Contact wells on a network of wires

(a) A network has the vertices A, B, C, wires of lengths AB = 2, AC = 2 and BC = 1, and one infinite lead at B and two infinite leads at C. A continuous ψ on it has the energy ∫ψ′² − Σgᵢψ(i)², with g = (1, −3/2, 1) at the vertices. Enclose the lowest energy E₀.
(b) As in (a), with g = (1, −3/2, 3/2).
(c) As in (a), with g = (1, −3/2, 3).

Bounds are rounded outwards (lower ones down, upper ones up). Gaps and percentages come from the rounded numbers as printed.

(a) At fixed values v on the wells, the least ∫(ψ′² + κ²ψ²) is κv·Mv. A stretch of length L adds coth κL to M's diagonal at both ends and −1/sinh κL between them, and a half-line adds 1. So E₀ ≥ −κ² exactly when κM − diag g ≥ 0, and as no off-diagonal entry is positive it is enough that κ(Mv)ᵢ ≥ gᵢvᵢ for one positive v. Rational e^κ makes M rational.

κ = ln(5/2) gives (coth, 1/sinh) = (29/21, 20/21) for L = 1 and (641/609, 200/609) for L = 2. With v = (1, 1, 1),
  (42/29) ln(5/2) ≥ 1, as (Mv)₁ = 1282/609 − 200/609 − 200/609 = 42/29
  (437/203) ln(5/2) ≥ −3/2, as (Mv)₂ = −200/609 + 697/203 − 20/21 = 437/203
  (640/203) ln(5/2) ≥ 1, as (Mv)₃ = −200/609 − 20/21 + 900/203 = 640/203
so E₀ ≥ −ln²(5/2) > −0.840.

κ = ln(8/5) gives (coth, 1/sinh) = (89/39, 80/39) for L = 1 and (4721/3471, 3200/3471) for L = 2. With v = (22, 5, 9),
  (54308/1157) ln(8/5) ≥ 22, as (Mv)₁ = 207724/3471 − 16000/3471 − 9600/1157 = 54308/1157
  −(53915/3471) ln(8/5) ≥ −15/2, as (Mv)₂ = −70400/3471 + 26855/1157 − 240/13 = −53915/3471
  (70256/3471) ln(8/5) ≥ 9, as (Mv)₃ = −70400/3471 − 400/39 + 58752/1157 = 70256/3471
so E₀ ≥ −ln²(8/5) > −0.221.

κ = ln(3/2) gives (coth, 1/sinh) = (13/5, 12/5) for L = 1 and (97/65, 72/65) for L = 2. Then v = (3, 1, 1) has Mv = (438/65, −41/65, 24/65), and κv·Mv = (1314/65 − 41/65 + 24/65) ln(3/2) < 9 − 3/2 + 1 = Σgv². So E₀ ≤ −ln²(3/2) < −0.164.

So −0.221 ≤ E₀ ≤ −0.164, a gap of 27% of |E₀|. Numerically (uncertified) E₀ ≈ −0.2144. On the same scale the lower bounds −0.840 and −0.221 miss it by 292% and 3.1%, and the upper by 24%.

(b) κ = ln(5/2) gives (coth, 1/sinh) = (29/21, 20/21) for L = 1 and (641/609, 200/609) for L = 2. With v = (1, 1, 1),
  (42/29) ln(5/2) ≥ 1, as (Mv)₁ = 1282/609 − 200/609 − 200/609 = 42/29
  (437/203) ln(5/2) ≥ −3/2, as (Mv)₂ = −200/609 + 697/203 − 20/21 = 437/203
  (640/203) ln(5/2) ≥ 3/2, as (Mv)₃ = −200/609 − 20/21 + 900/203 = 640/203
so E₀ ≥ −ln²(5/2) > −0.840.

κ = ln(7/4) gives (coth, 1/sinh) = (65/33, 56/33) for L = 1 and (2657/2145, 1568/2145) for L = 2. With v = (4, 1, 2),
  (16552/2145) ln(7/4) ≥ 4, as (Mv)₁ = 21256/2145 − 1568/2145 − 3136/2145 = 16552/2145
  −(905/429) ln(7/4) ≥ −3/2, as (Mv)₂ = −6272/2145 + 3009/715 − 112/33 = −905/429
  (4144/715) ln(7/4) ≥ 3, as (Mv)₃ = −6272/2145 − 56/33 + 7448/715 = 4144/715
so E₀ ≥ −ln²(7/4) > −0.314.

κ = ln(8/5) gives (coth, 1/sinh) = (89/39, 80/39) for L = 1 and (4721/3471, 3200/3471) for L = 2. Then v = (3, 1, 2) has Mv = (6242/1157, −7727/3471, 22448/3471), and κv·Mv = (18726/1157 − 7727/3471 + 44896/3471) ln(8/5) < 9 − 3/2 + 6 = Σgv². So E₀ ≤ −ln²(8/5) < −0.220.

So −0.314 ≤ E₀ ≤ −0.220, a gap of 36% of |E₀|. Numerically (uncertified) E₀ ≈ −0.2592. On the same scale the lower bounds −0.840 and −0.314 miss it by 224% and 21%, and the upper by 15%.

(c) κ = ln 3 gives (coth, 1/sinh) = (5/4, 3/4) for L = 1 and (41/40, 9/40) for L = 2. With v = (1, 1, 1),
  (8/5) ln 3 ≥ 1, as (Mv)₁ = 41/20 − 9/40 − 9/40 = 8/5
  (23/10) ln 3 ≥ −3/2, as (Mv)₂ = −9/40 + 131/40 − 3/4 = 23/10
  (33/10) ln 3 ≥ 3, as (Mv)₃ = −9/40 − 3/4 + 171/40 = 33/10
so E₀ ≥ −ln²3 > −1.207.

κ = ln(11/5) gives (coth, 1/sinh) = (73/48, 55/48) for L = 1 and (7633/7008, 3025/7008) for L = 2. With v = (2, 1, 3),
  (192/73) ln(11/5) ≥ 2, as (Mv)₁ = 7633/1752 − 3025/7008 − 3025/2336 = 192/73
  −(4841/7008) ln(11/5) ≥ −3/2, as (Mv)₂ = −3025/3504 + 8433/2336 − 55/16 = −4841/7008
  (82841/7008) ln(11/5) ≥ 9, as (Mv)₃ = −3025/3504 − 55/48 + 32307/2336 = 82841/7008
so E₀ ≥ −ln²(11/5) > −0.622.

κ = ln 2 gives (coth, 1/sinh) = (5/3, 4/3) for L = 1 and (17/15, 8/15) for L = 2. Then v = (2, 1, 2) has Mv = (44/15, 1/15, 36/5), and κv·Mv = (88/15 + 1/15 + 72/5) ln 2 < 4 − 3/2 + 12 = Σgv². So E₀ ≤ −ln²2 < −0.480.

So −0.622 ≤ E₀ ≤ −0.480, a gap of 26% of |E₀|. Numerically (uncertified) E₀ ≈ −0.5553. On the same scale the lower bounds −1.207 and −0.622 miss it by 117% and 12%, and the upper by 14%.